NH₃⁹⁺ as a regular tetrahedron: a lower bound from the local energy, built term by term

An electron moves around these fixed nuclei, with positions (x, y, z) in bohr:
  1: charge 7 at (0.001, 0, 0.001)
  2: charge 1 at (−0.119, 0.12, −0.169)
  3: charge 1 at (−0.119, −0.12, −0.169)
  4: charge 1 at (−0.239, 0, 0.001)
E is the ground-state energy. In atomic units, without the constant repulsion between the nuclei, H = −∇²/2 + V, where V is the sum over the nuclei of −(charge)/(distance from the nucleus). Write Δ for ∇².
A variational calculation with many Gaussians gives E ≈ −36.388 (computed). The task is to prove a lower bound without a basis set.

Terms that are alike share a coefficient, and are written as sums:
  Σ is over all the nuclei
  Σ_A is over nucleus 1
  Σ_B is over nuclei 2, 3 and 4
  Σ_K is over the pairs (1, 2), (1, 3) and (1, 4), 0.24 apart
  Σ_L is over the pairs (2, 3), (2, 4) and (3, 4), 0.24 apart
  Σ_T is over the triples (1, 2, 3), (1, 2, 4) and (1, 3, 4)
  Σ_U is over the triple (2, 3, 4)
Inside a sum, a, b and d are the electron's distances from the first, second and third nucleus. So |∇a| = 1 and Δa = 2/a, and c = ∇a·∇b is the cosine of the angle between the directions to the two nuclei. Also r² = x² + y² + z².

The local energy of φ = exp(−S) is
  W = Hφ/φ = V + ΔS/2 − |∇S|²/2.
For any state ψ, integration by parts gives ⟨ψ|H − W|ψ⟩ = ∫|∇ψ − ψ∇φ/φ|²/2 ≥ 0, so E ≥ inf W (Barta's inequality). Here S must be finite inside the region. It may have cusps, but no kink across a surface, which would add a delta function to W. W is concave in the coefficients of S, so optimizing them is a convex problem with one constraint for each configuration, and only a few constraints are active. Adding a multiple of f to S changes W at the rate Δf/2 − ∇S·∇f. It can raise the best bound by at most its coefficient times the sum of these rates, weighted by the active constraints' Lagrange multipliers. Limits are for ε → 0⁺. Where W diverges, the constraint is that its leading coefficient is not negative, and the rates are those of that coefficient. The rates use the printed coefficients. Multipliers and optimized values are only computed. The multipliers add up to 1, apart from those where W diverges, and negligible ones are left out. “Proved” means that W ≥ the bound was verified for all configurations by interval arithmetic on boxes, with 1/r as a coordinate far away, and with each pole bounded through its coefficient. Proved bounds are rounded down, and the gaps and their percentages come from the bounds and E as printed.

Start with S = α Σ_A(a) + β Σ_B(a), a product of orbitals on all the nuclei. W's poles at the nuclei must not be negative, so α ≥ 7 and β ≥ 1. But far away all the ∇a are parallel, so |∇S|² tends to at least 100, and the best bound is only −50. S needs each cusp only near its own nucleus.

Each new term comes from a scan of simple ones, with additive constants sized from the variational calculation. Every candidate in turn is added, with all the coefficients roughly optimized, and one is picked by how close its bound comes to the computed E, with a penalty for a long formula. The other candidates shown are sampled afterwards, favouring those that gain, but leaving out any that beat it or nearly tie. Pairs of the candidates shown are tried too, though some may be skipped. A pair is kept only if it looks clearly better than those tried that include the term picked and have no tiny coefficient. The search also tries dropping a term that it added earlier, or changing any additive constant in it. These tries are reported only when they are adopted.

Round 1. About 120 candidates are tried for a term γf, including these:
  f = Σ_T(ln(a + b + d)).
  f = Σ_K(b/(0.2 + a)), Δf = Σ_K(2/(b(0.2 + a)) − 2b/(a(0.2 + a)²) − 2c/(0.2 + a)² + 2b/(0.2 + a)³).
  f = Σ_K(ln(0.1 + (a − b)²)), Δf = Σ_K(4(a − b)/(a(0.1 + (a − b)²)) − 4(a − b)/(b(0.1 + (a − b)²)) + 4(1 − c)/(0.1 + (a − b)²) + 8(a − b)²(c − 1)/(0.1 + (a − b)²)²).
  f = ln(10 Σ_A(exp(−4a)) + Σ_B(exp(−4a))).
  f = Σ_B(√(0.1 + a²)), Δf = Σ_B(3/√(0.1 + a²) − a²/((0.1 + a²)√(0.1 + a²))).
  f = ln(5 Σ_A(exp(−8a)) + Σ_B(exp(−8a))).
  f = Σ_L(ln(0.1 + (a − b)²)), Δf = Σ_L(4(a − b)/(a(0.1 + (a − b)²)) − 4(a − b)/(b(0.1 + (a − b)²)) + 4(1 − c)/(0.1 + (a − b)²) + 8(a − b)²(c − 1)/(0.1 + (a − b)²)²).
With all the coefficients optimized again:
  f | best γ | bound
  Σ_T(ln(a + b + d)) | 0.073 | −46.9
  Σ_K(b/(0.2 + a)) | −0.24 | −45.0
  Σ_K(ln(0.1 + (a − b)²)) | −0.11 | −37.8
  ln(10 Σ_A(exp(−4a)) + Σ_B(exp(−4a))) | −1.4 | −37.0
  Σ_B(√(0.1 + a²)) | −0.44 | −44.3
  ln(5 Σ_A(exp(−8a)) + Σ_B(exp(−8a))) | −0.35 | −37.6
  Σ_L(ln(0.1 + (a − b)²)) | −0.056 | −43.1
Keep ln(10 Σ_A(exp(−4a)) + Σ_B(exp(−4a))), so that S = α Σ_A(a) + β Σ_B(a) + γ ln(10 Σ_A(exp(−4a)) + Σ_B(exp(−4a))).
With γ = −1.4, β = 0.1 and α = 2.1, E ≥ −37.07 is proved, which leaves a gap of 0.68 to the computed E.
At the optimum, the active constraints are:
  (1) (−0.04, 0.119, 0.056), 0.14 from nucleus 1: multiplier 0.59
  (2) (−0.21, 0, −0.15), 0.15 from nuclei 2, 3 and 4: multiplier 0.22
  (3) (0.07, 0, 0.05), 0.085 from nucleus 1: multiplier 0.19

Round 2. About 110 candidates are tried for a term δf, including these:
  f = ln(Σ(a)), for which, with m for the sum, ∇m = Σ((1)∇a), Δm = Σ(2/a) and Δf = Δm/m − |∇m|²/m².
  f = Σ_K(b/(0.5 + a)), Δf = Σ_K(2/(b(0.5 + a)) − 2b/(a(0.5 + a)²) − 2c/(0.5 + a)² + 2b/(0.5 + a)³).
  f = Σ_K(ln(a + b)), Δf = Σ_K(2/(a(a + b)) + 2/(b(a + b)) − 2(1 + c)/(a + b)²).
  f = Σ_A(ln(0.5 + a)), Δf = Σ_A(2/(a(0.5 + a)) − 1/(0.5 + a)²).
  f = ln(0.03 Σ_A(exp(−8a)) + Σ_B(exp(−8a))).
  f = Σ_A(1/(0.01 + a²)), Δf = Σ_A(8a²/(0.01 + a²)³ − 6/(0.01 + a²)²).
  f = Σ_T(abd/(a + b + d)³).
With all the coefficients optimized again:
  f | rates at (1), (2), (3) | weighted sum | best δ | bound
  ln(Σ(a)) | −6.5, 6.6, −14 | −5.0 | −0.026 | −36.97
  Σ_K(b/(0.5 + a)) | −0.98, 16, −34 | −3.5 | −0.14 | −36.78
  Σ_K(ln(a + b)) | −26, −19, −36 | −26 | −0.020 | −36.57
  Σ_A(ln(0.5 + a)) | −1.3, −4.7, 5.2 | −0.81 | −0.35 | −36.83
  ln(0.03 Σ_A(exp(−8a)) + Σ_B(exp(−8a))) | 4.6, −3.3, 33 | 8.3 | 0.011 | −36.97
  Σ_A(1/(0.01 + a²)) | 2000, 670, 26 | 1300 | 0.000098 | −36.98
  Σ_T(abd/(a + b + d)³) | −1.6, −1.7, −0.13 | −1.3 | −0.098 | −36.93
Keep Σ_K(ln(a + b)), so that S = α Σ_A(a) + β Σ_B(a) + γ ln(10 Σ_A(exp(−4a)) + Σ_B(exp(−4a))) + δ Σ_K(ln(a + b)).
With δ = −0.02, γ = −1.36, β = 0.165 and α = 2.371, E ≥ −36.576 is proved, which leaves a gap of 0.19.
At the optimum, the active constraints are:
  (1) (0.11, 0, 0.08), 0.13 from nucleus 1: multiplier 0.48
  (2) (−0.28, 0, −0.2), 0.20 from nuclei 2 and 3: multiplier 0.27
  (3) (−0.08, 0, −0.06), 0.10 from nucleus 1: multiplier 0.25
  (4) (0.001 + ε, 0, 0.001), on nucleus 1: εW → α − 3.59γ + 12.5δ − 7 (to three digits), multiplier 0.46

Round 3. About 110 candidates are tried for a term ηf, including these:
  f = Σ_K(a/(0.5 + b)), Δf = Σ_K(2/(a(0.5 + b)) − 2a/(b(0.5 + b)²) − 2c/(0.5 + b)² + 2a/(0.5 + b)³).
  f = ln(Σ(1/(1 + a)²)), for which, with m for the sum, ∇m = Σ((−2/(1 + a)³)∇a), Δm = Σ(6/(1 + a)⁴ − 4/(a(1 + a)³)) and Δf = Δm/m − |∇m|²/m².
  f = Σ_A(ln(0.1 + a²)), Δf = Σ_A(6/(0.1 + a²) − 4a²/(0.1 + a²)²).
  f = Σ_U(ln(a² + b² + d²)).
  f = Σ_K(a/(0.05 + b)), Δf = Σ_K(2/(a(0.05 + b)) − 2a/(b(0.05 + b)²) − 2c/(0.05 + b)² + 2a/(0.05 + b)³).
With all the coefficients optimized again:
  f | rates at (1), (2), (3), (4) | weighted sum | best η | bound
  Σ_K(a/(0.5 + b)) | −2.56, −19.8, 16.5, 4.05 | −0.59 | −0.024 | −36.564
  ln(Σ(1/(1 + a)²)) | 5.62, 3.37, −11.3, −0.678 | 0.47 | 0.16 | −36.518
  Σ_A(ln(0.1 + a²)) | 4.6, −15, 15, 0 | 1.9 | 0.0022 | −36.565
  Σ_U(ln(a² + b² + d²)) | −31, −7.5, 120, 0 | 13 | 0.00099 | −36.558
  Σ_K(a/(0.05 + b)) | −3.7, −16, 61, 10 | 14 | 0.00057 | −36.562
Keep ln(Σ(1/(1 + a)²)), so that S = α Σ_A(a) + β Σ_B(a) + γ ln(10 Σ_A(exp(−4a)) + Σ_B(exp(−4a))) + δ Σ_K(ln(a + b)) + η ln(Σ(1/(1 + a)²)).
With η = 0.16, δ = −0.018, γ = −1.392, β = 0.2107 and α = 2.34, E ≥ −36.525 is proved, which leaves a gap of 0.14.
At the optimum, the active constraints are:
  (1) (0.12, 0, 0.08), 0.14 from nucleus 1: multiplier 0.57
  (2) (−0.12, 0, −0.08), 0.14 from nucleus 4: multiplier 0.31
  (3) (−0.27, 0, −0.19), 0.19 from nuclei 2, 3 and 4: multiplier 0.1
  (4) (0.8/ε, 0, 0.6/ε), far away: multiplier 0.02
  (5) (0.001 + ε, 0, 0.001), on nucleus 1: εW → α − 3.59γ + 12.5δ − 0.678η − 7 (to three digits), multiplier 0.8

Round 4. About 100 candidates are tried for a term ζf, including these:
  f = Σ_T(abd/(a + b + d)²).
  f = Σ_K((a − b)³), Δf = Σ_K(−6a²/b + 30a + 6b²/a − 30b − 12ac + 12bc).
  f = Σ_U(abd/(a + b + d)³).
  f = ln(Σ(exp(−6a))), for which, with m for the sum, ∇m = Σ((−6 exp(−6a))∇a), Δm = Σ((36 − 12/a) exp(−6a)) and Δf = Δm/m − |∇m|²/m².
  f = Σ_L((a − b)²), Δf = Σ_L(12 − 4a/b − 4b/a − 4c).
  f = Σ_L(1/(a + b)), Δf = Σ_L(−2/(a(a + b)²) − 2/(b(a + b)²) + 4(1 + c)/(a + b)³).
With all the coefficients optimized again:
  f | rates at (1), (2), (3), (4), (5) | weighted sum | best ζ | bound
  Σ_T(abd/(a + b + d)²) | −1.1, −0.99, −0.89, −2.8, 0.75 | −0.48 | no gain (meaning under about 1% of what is left to gain)
  Σ_K((a − b)³) | 1.3, −0.047, 0.00030, 0, 0.52 | 1.1 | 0.039 | −36.485
  Σ_U(abd/(a + b + d)³) | −0.059, −2.2, −0.76, 0, 0 | −0.79 | −0.024 | −36.511
  ln(Σ(exp(−6a))) | 17, −23, 12, 51, −3.5 | 2.0 | 0.0023 | −36.515
  Σ_L((a − b)²) | 1.3, 7.9, 4.6, 0, 0 | 3.7 | 0.0055 | −36.514
  Σ_L(1/(a + b)) | 80, −450, 130, 0, 0 | −81 | −0.000028 | −36.517
Keep Σ_K((a − b)³), so that S = α Σ_A(a) + β Σ_B(a) + γ ln(10 Σ_A(exp(−4a)) + Σ_B(exp(−4a))) + δ Σ_K(ln(a + b)) + η ln(Σ(1/(1 + a)²)) + ζ Σ_K((a − b)³).
With ζ = 0.04, η = 0.17, δ = −0.0179, γ = −1.372, β = 0.2197 and α = 2.3956, E ≥ −36.489 is proved, which leaves a gap of 0.10.
At the optimum, the active constraints are:
  (1) (−0.02, 0.14, 0.09), 0.17 from nucleus 1: multiplier 0.662
  (2) (−0.11, 0, −0.02), 0.11 from nucleus 1: multiplier 0.17
  (3) (−0.32, 0, −0.02), 0.084 from nucleus 4: multiplier 0.14
  (4) (0.8/ε, 0, 0.6/ε), far away: multiplier 0.02
  (5) (−0.26, 0, −0.18), 0.18 from nucleus 4: multiplier 0.008
  (6) (0.001 + ε, 0, 0.001), on nucleus 1: εW → α − 3.59γ + 12.5δ − 0.678η + 0.519ζ − 7 (to three digits), multiplier 1.4

Round 5. About 90 candidates are tried for a term κf, including these:
  f = Σ_L(ln(0.03 + ab)), Δf = Σ_L(2a/(b(0.03 + ab)) + 2b/(a(0.03 + ab)) + 2c/(0.03 + ab) − a²/(0.03 + ab)² − b²/(0.03 + ab)² − 2abc/(0.03 + ab)²).
  f = Σ_K(1/(a + b)), Δf = Σ_K(−2/(a(a + b)²) − 2/(b(a + b)²) + 4(1 + c)/(a + b)³).
  f = Σ_T(1/(a + b + d)).
  f = ln(1.5 Σ_A(exp(−15a)) + Σ_B(exp(−15a))).
With all the coefficients optimized again:
  f | rates at (1), (2), (3), (4), (5), (6) | weighted sum | best κ | bound
  Σ_L(ln(0.03 + ab)) | −42, 130, 7.8, 0, −11, 0 | −4.7 | −0.00050 | −36.484
  Σ_K(1/(a + b)) | 137, −344, 128, 0, 121, −52.0 | −22 | −0.0025 | −36.469
  Σ_T(1/(a + b + d)) | 70, −260, 77, 0, 74, −13 | −4.7 | no gain
  ln(1.5 Σ_A(exp(−15a)) + Σ_B(exp(−15a))) | 42, 11, −45, 130, 56, −14 | 6.8 | 0.0017 | −36.479
Keep Σ_K(1/(a + b)), so that S = α Σ_A(a) + β Σ_B(a) + γ ln(10 Σ_A(exp(−4a)) + Σ_B(exp(−4a))) + δ Σ_K(ln(a + b)) + η ln(Σ(1/(1 + a)²)) + ζ Σ_K((a − b)³) + κ Σ_K(1/(a + b)).
With κ = −0.0026, ζ = 0.04, η = 0.09, δ = −0.0329, γ = −1.346, β = 0.2192 and α = 2.499, E ≥ −36.472 is proved, which leaves a gap of 0.084.
At the optimum, the active constraints are:
  (1) (0.058, 0.045, 0.083), 0.11 from nucleus 1: multiplier 0.45
  (2) (−0.37, 0, −0.04), 0.14 from nucleus 4: multiplier 0.26
  (3) (−0.08, 0, −0.06), 0.10 from nucleus 1: multiplier 0.26
  (4) (0.8/ε, 0, 0.6/ε), far away: multiplier 0.03

Round 6. Try other constants in the term ln(Σ(1/(1 + a)²)), written as ln(Σ(1/(k + a)²)):
  k = 0.2: −36.463
  k = 0.5: −36.440
Keep k = 0.5, so that S = α Σ_A(a) + β Σ_B(a) + γ ln(10 Σ_A(exp(−4a)) + Σ_B(exp(−4a))) + δ Σ_K(ln(a + b)) + η ln(Σ(1/(0.5 + a)²)) + ζ Σ_K((a − b)³) + κ Σ_K(1/(a + b)).
With κ = −0.0027, ζ = 0.05, η = 0.052, δ = −0.033, γ = −1.37, β = 0.2112 and α = 2.4235, E ≥ −36.443 is proved, which leaves a gap of 0.055.

In all, S = 2.4235 Σ_A(a) + 0.2112 Σ_B(a) − 1.37 ln(10 Σ_A(exp(−4a)) + Σ_B(exp(−4a))) − 0.033 Σ_K(ln(a + b)) + 0.052 ln(Σ(1/(0.5 + a)²)) + 0.05 Σ_K((a − b)³) − 0.0027 Σ_K(1/(a + b))
gives E ≥ −36.443. The gap is 0.15% of the binding energy, −E.